Testing the correlations of five spins 1/2

Let Cᵢⱼ = 4⟨Sᵢ·Sⱼ⟩, with ħ = 1. Does any state have these values?
  (a) C₁₂ = −0.2, C₁₃ = −1.7, C₁₄ = 0.3, C₁₅ = −1.3, C₂₃ = −1, C₂₄ = −0.4, C₂₅ = −1.3, C₃₄ = −1.5, C₃₅ = 0, C₄₅ = −1.1
  (b) C₁₂ = −1, C₁₃ = −0.8, C₁₄ = −0.6, C₁₅ = −0.7, C₂₃ = −1.2, C₂₄ = −0.2, C₂₅ = −1.2, C₃₄ = −1.6, C₃₅ = 0.1, C₄₅ = −1.4
  (c) C₁₂ = −0.3, C₁₃ = 0.3, C₁₄ = −0.3, C₁₅ = 0.3, C₂₃ = −1.5, C₂₄ = −0.6, C₂₅ = −0.3, C₃₄ = −0.3, C₃₅ = −0.6, C₄₅ = −1.5

(a) Each lies in a pair's range, [−3, 1]. The total spin S of a group fixes Σ Sᵢ·Sⱼ over its pairs at [S(S+1) − Σ s(s+1)]/2, and two groups with largest spins a ≥ b have a scalar product of at least −b(a + 1). So sums of C have floors, which the tables test on each group of sites.

For three sites, the sum over all pairs is at least 4·(3/4 − 3·(3/4))/2, at S = 1/2. The sum from each site in turn to the rest, such as C₁₂ + C₁₃, is at least 4·(−1/2)·2.
sites | all pairs ≥ −3 | each site with the rest ≥ −4
1 2 3 | −2.9 | −1.9, −1.2, −2.7
1 2 4 | −0.3 | 0.1, −0.6, −0.1
1 2 5 | −2.8 | −1.5, −1.5, −2.6
1 3 4 | −2.9 | −1.4, −3.2, −1.2
1 3 5 | −3 | −3, −1.7, −1.3
1 4 5 | −2.1 | −1, −0.8, −2.4
2 3 4 | −2.9 | −1.4, −2.5, −1.9
2 3 5 | −2.3 | −2.3, −1, −1.3
2 4 5 | −2.8 | −1.7, −1.5, −2.4
3 4 5 | −2.6 | −1.5, −2.6, −1.1

For four sites, the sum over all pairs is at least 4·(0 − 4·(3/4))/2, at S = 0. The sum from each site in turn to the rest, such as C₁₂ + C₁₃ + C₁₄, is at least 4·(−1/2)·(5/2). The three ways of splitting them into two pairs give sums such as C₁₃ + C₁₄ + C₂₃ + C₂₄, of at least 4·(−1)·2.
sites | all pairs ≥ −6 | each site with the rest ≥ −5 | two against two ≥ −8
1 2 3 4 | −4.5 | −1.6, −1.6, −4.2, −1.6 | −2.8, −2.4, −3.8
1 2 3 5 | −5.5 | −3.2, −2.5, −2.7, −2.6 | −5.3, −2.5, −3.2
1 2 4 5 | −4 | −1.2, −1.9, −1.2, −3.7 | −2.7, −3, −2.3
1 3 4 5 | −5.3 | −2.7, −3.2, −2.3, −2.4 | −2.5, −5.6, −2.5
2 3 4 5 | −5.3 | −2.7, −2.5, −3, −2.4 | −3.2, −4.9, −2.5

For five sites, the sum over all pairs is at least 4·(3/4 − 5·(3/4))/2, at S = 1/2. The sum from each site in turn to the rest, such as C₁₂ + C₁₃ + C₁₄ + C₁₅, is at least 4·(−1/2)·3.
sites | all pairs ≥ −6 | each site with the rest ≥ −6
1 2 3 4 5 | −8.2 | −2.9, −2.9, −4.2, −2.7, −3.7

So no state has them: C₁₂ + C₁₃ + C₁₄ + C₁₅ + C₂₃ + C₂₄ + C₂₅ + C₃₄ + C₃₅ + C₄₅ = −0.2 − 1.7 + 0.3 − 1.3 − 1 − 0.4 − 1.3 − 1.5 − 1.1 = −8.2 is 37% beyond its floor.

(b) Each lies in a pair's range, [−3, 1].

sites | all pairs ≥ −3 | each site with the rest ≥ −4
1 2 3 | −3 | −1.8, −2.2, −2
1 2 4 | −1.8 | −1.6, −1.2, −0.8
1 2 5 | −2.9 | −1.7, −2.2, −1.9
1 3 4 | −3 | −1.4, −2.4, −2.2
1 3 5 | −1.4 | −1.5, −0.7, −0.6
1 4 5 | −2.7 | −1.3, −2, −2.1
2 3 4 | −3 | −1.4, −2.8, −1.8
2 3 5 | −2.3 | −2.4, −1.1, −1.1
2 4 5 | −2.8 | −1.4, −1.6, −2.6
3 4 5 | −2.9 | −1.5, −3, −1.3

sites | all pairs ≥ −6 | each site with the rest ≥ −5 | two against two ≥ −8
1 2 3 4 | −5.4 | −2.4, −2.4, −3.6, −2.4 | −2.8, −4.4, −3.6
1 2 3 5 | −4.8 | −2.5, −3.4, −1.9, −1.8 | −3.9, −2.8, −2.9
1 2 4 5 | −5.1 | −2.3, −2.4, −2.2, −3.3 | −2.7, −3.3, −4.2
1 3 4 5 | −5 | −2.1, −2.3, −3.6, −2 | −2.8, −4.5, −2.7
2 3 4 5 | −5.5 | −2.6, −2.7, −3.2, −2.5 | −2.9, −5.4, −2.7

sites | all pairs ≥ −6 | each site with the rest ≥ −6
1 2 3 4 5 | −8.6 | −3.1, −3.6, −3.5, −3.8, −3.2

So no state has them: C₁₂ + C₁₃ + C₁₄ + C₁₅ + C₂₃ + C₂₄ + C₂₅ + C₃₄ + C₃₅ + C₄₅ = −1 − 0.8 − 0.6 − 0.7 − 1.2 − 0.2 − 1.2 − 1.6 + 0.1 − 1.4 = −8.6 is 43% beyond its floor.

(c) Each lies in a pair's range, [−3, 1].

sites | all pairs ≥ −3 | each site with the rest ≥ −4
1 2 3 | −1.5 | 0, −1.8, −1.2
1 2 4 | −1.2 | −0.6, −0.9, −0.9
1 2 5 | −0.3 | 0, −0.6, 0
1 3 4 | −0.3 | 0, 0, −0.6
1 3 5 | 0 | 0.6, −0.3, −0.3
1 4 5 | −1.5 | 0, −1.8, −1.2
2 3 4 | −2.4 | −2.1, −1.8, −0.9
2 3 5 | −2.4 | −1.8, −2.1, −0.9
2 4 5 | −2.4 | −0.9, −2.1, −1.8
3 4 5 | −2.4 | −0.9, −1.8, −2.1

sites | all pairs ≥ −6 | each site with the rest ≥ −5 | two against two ≥ −8
1 2 3 4 | −2.7 | −0.3, −2.4, −1.5, −1.2 | −2.1, −2.4, −0.9
1 2 3 5 | −2.1 | 0.3, −2.1, −1.8, −0.6 | −1.2, −2.1, −0.9
1 2 4 5 | −2.7 | −0.3, −1.2, −2.4, −1.5 | −0.9, −2.1, −2.4
1 3 4 5 | −2.1 | 0.3, −0.6, −2.1, −1.8 | −0.9, −1.2, −2.1
2 3 4 5 | −4.8 | −2.4, −2.4, −2.4, −2.4 | −1.8, −3.6, −4.2

sites | all pairs ≥ −6 | each site with the rest ≥ −6
1 2 3 4 5 | −4.8 | 0, −2.7, −2.1, −2.7, −2.1

All pass, which alone proves nothing. They belong to the mixture of 40% (2,3)(4,5)↑₁, 30% (2,4)(3,5)↑₁ and 30% ↑₁↓₂↑₃↓₄↑₅, where (i,j) is a singlet and an arrow a fully polarized spin.